Effective mass along ∇z from the ground state's density, in a tetragonal lattice with space group P4/nmm

In the infinite continuum, H = −∇² + (∇²√ρ)/√ρ has ground state √ρ, where

ρ = 1 + 0.5 C₁ − 0.15 C₂ + 0.35 C₃
C₁ = cos z
C₂ = cos 2z
C₃ = sin x sin z + sin y sin z

The coordinates are the phases of the reciprocal basis vectors, in which ∇² = ∂x² + ∂y² + 0.25∂z². For small k along ∇z the lowest band is φ|k|². Bound φ = m/m*, which is also a mean-field condensate's superfluid fraction at this density.

Bounds are rounded outwards (lower ones down, upper ones up). Percentages come from the printed numbers.

For periodic u, the state √ρ exp(iκ(z + u)) has energy κ²J, where J = ⟨ρ|∇(z + u)|²⟩ is a mean over the cell. The best u is exact to order κ², so φ = min J/0.25. Subdividing the cell proves 0.13 ≤ ρ ≤ 1.95, so φ ≥ 0.13. By Cauchy–Schwarz, any conserved current also gives a lower bound. A uniform one gives φ ≥ 1/⟨1/ρ⟩ ≥ 0.73, and straight streamlines (Leggett) the mean of each line's harmonic mean, φ ≥ 0.74. At fixed z, ρ averages to 1 + 0.5 cos z − 0.15 cos 2z, so the best u(z) gives the harmonic mean of that, φ ≤ 0.82.

Any u has a residual r = ∇·ρ∇(z + u), and correcting it would lower J by exactly ⟨r (−∇·ρ∇)⁻¹ r⟩. Replacing ρ there by its extremes puts the minimum between J − R/0.13 and J − R/1.95, where R = ⟨r (−∇²)⁻¹ r⟩. These ten waves are needed, with −∇²f = tf:

wave | t | mean square
f₁ = sin z | 0.25 | 1/2
f₂ = sin 2z | 1 | 1/2
f₃ = sin x cos z + sin y cos z | 1.25 | 1/2
f₄ = sin x + sin y | 1 | 1
f₅ = sin x cos 2z + sin y cos 2z | 2 | 1/2
f₆ = sin 3z | 2.25 | 1/2
f₇ = sin x sin y sin 2z | 3 | 1/8
f₈ = sin x cos 3z + sin y cos 3z | 3.25 | 1/2
f₉ = sin 4z | 4 | 1/2
f₁₀ = cos 2x sin 2z + cos 2y sin 2z | 5 | 1/2

∇z·∇C₁ = −0.25 f₁, ∇z·∇C₂ = −0.5 f₂ and ∇z·∇C₃ = 0.25 f₃. So u = 0 has r = −0.125 f₁ + 0.075 f₂ + 0.0875 f₃ and R = 0.125²×(1/2)/0.25 + 0.075²×(1/2)/1 + 0.0875²×(1/2)/1.25 ≈ 0.03713, giving −0.15 ≤ φ ≤ 0.93, which gains nothing from below. Next vary u in f₁, f₂ and f₃.

−∇·(C₁∇f₁) = (1/4) f₂
−∇·(C₂∇f₁) = (1/8) f₁ + (3/8) f₆
−∇·(C₃∇f₁) = −(1/4) f₅
−∇·(C₁∇f₂) = (1/4) f₁ + (3/4) f₆
−∇·(C₂∇f₂) = f₉
−∇·(C₃∇f₂) = (1/4) f₃ − (3/4) f₈
−∇·(C₁∇f₃) = (1/2) f₄ + (3/4) f₅
−∇·(C₂∇f₃) = (3/8) f₃ + (7/8) f₈
−∇·(C₃∇f₃) = (1/4) f₂ + (3/2) f₇ − (5/8) f₁₀

With coefficients c₁, c₂ and c₃, J = 0.25 + 0.125 c₁ − 0.075 c₂ − 0.0875 c₃ + 0.115625 c₁² + 0.125 c₁c₂ + 0.5 c₂² + 0.0875 c₂c₃ + 0.596875 c₃². Near its minimum, u = −0.62 f₁ + 0.15 f₂ + 0.06 f₃ has J ≈ 0.203 and
r = −0.000375 f₁ − 0.00275 f₂ + 0.00275 f₃ − 0.015 f₄ − 0.07675 f₅ − 0.091125 f₆ − 0.0315 f₇ + 0.04725 f₈ + 0.0225 f₉ + 0.013125 f₁₀.
Then R ≈ 0.004015 (its largest parts being 46% from f₆, 37% from f₅ and 8.6% from f₈), so 0.68 ≤ φ ≤ 0.81. The best u has the symmetry of ∇z·∇ρ, and all such waves up to a cutoff give:

symmetrized waves in u | J/0.25 ≤ | φ ≥ | φ ≤ | width/(1 − φ) | time
4 with t ≤ 1.25 | 0.82 | 0.68 | 0.81 | 61% | 0.9 ms
9 with t ≤ 3.25 | 0.793 | 0.770 | 0.792 | 10% | 0.9 ms
20 with t ≤ 6.25 | 0.7894 | 0.7844 | 0.7891 | 2.2% | 6 ms
45 with t ≤ 13 | 0.78854 | 0.78810 | 0.78851 | 0.19% | 1 ms
101 with t ≤ 25 | 0.788454 | 0.788432 | 0.788453 | 0.0099% | 19 ms
224 with t ≤ 45 | 0.78844940 | 0.78844906 | 0.78844938 | 0.00015% | 9 ms

So 1.26831224 ≤ m*/m ≤ 1.26831276. Second order in ρ − 1 gives 1 − 0.03713/0.25, which is provably too high, by about 30% of 1 − φ. Along ∇x, φ lies in [0.973, 0.974], so that direction is lighter.

Changing the modulation gives:

ρ | second order | certified φ
1 + 0.25 C₁ − 0.075 C₂ + 0.175 C₃ | 0.963 | [0.958, 0.959]
1 − 0.25 C₁ + 0.075 C₂ − 0.175 C₃ | 0.963 | [0.965, 0.966]
1 − 0.15 C₂ + 0.35 C₃ | 0.977 | [0.976, 0.977]
1 + 0.5 C₁ + 0.35 C₃ | 0.863 | [0.846, 0.847]
1 + 0.5 C₁ − 0.15 C₂ | 0.864 | [0.810, 0.811]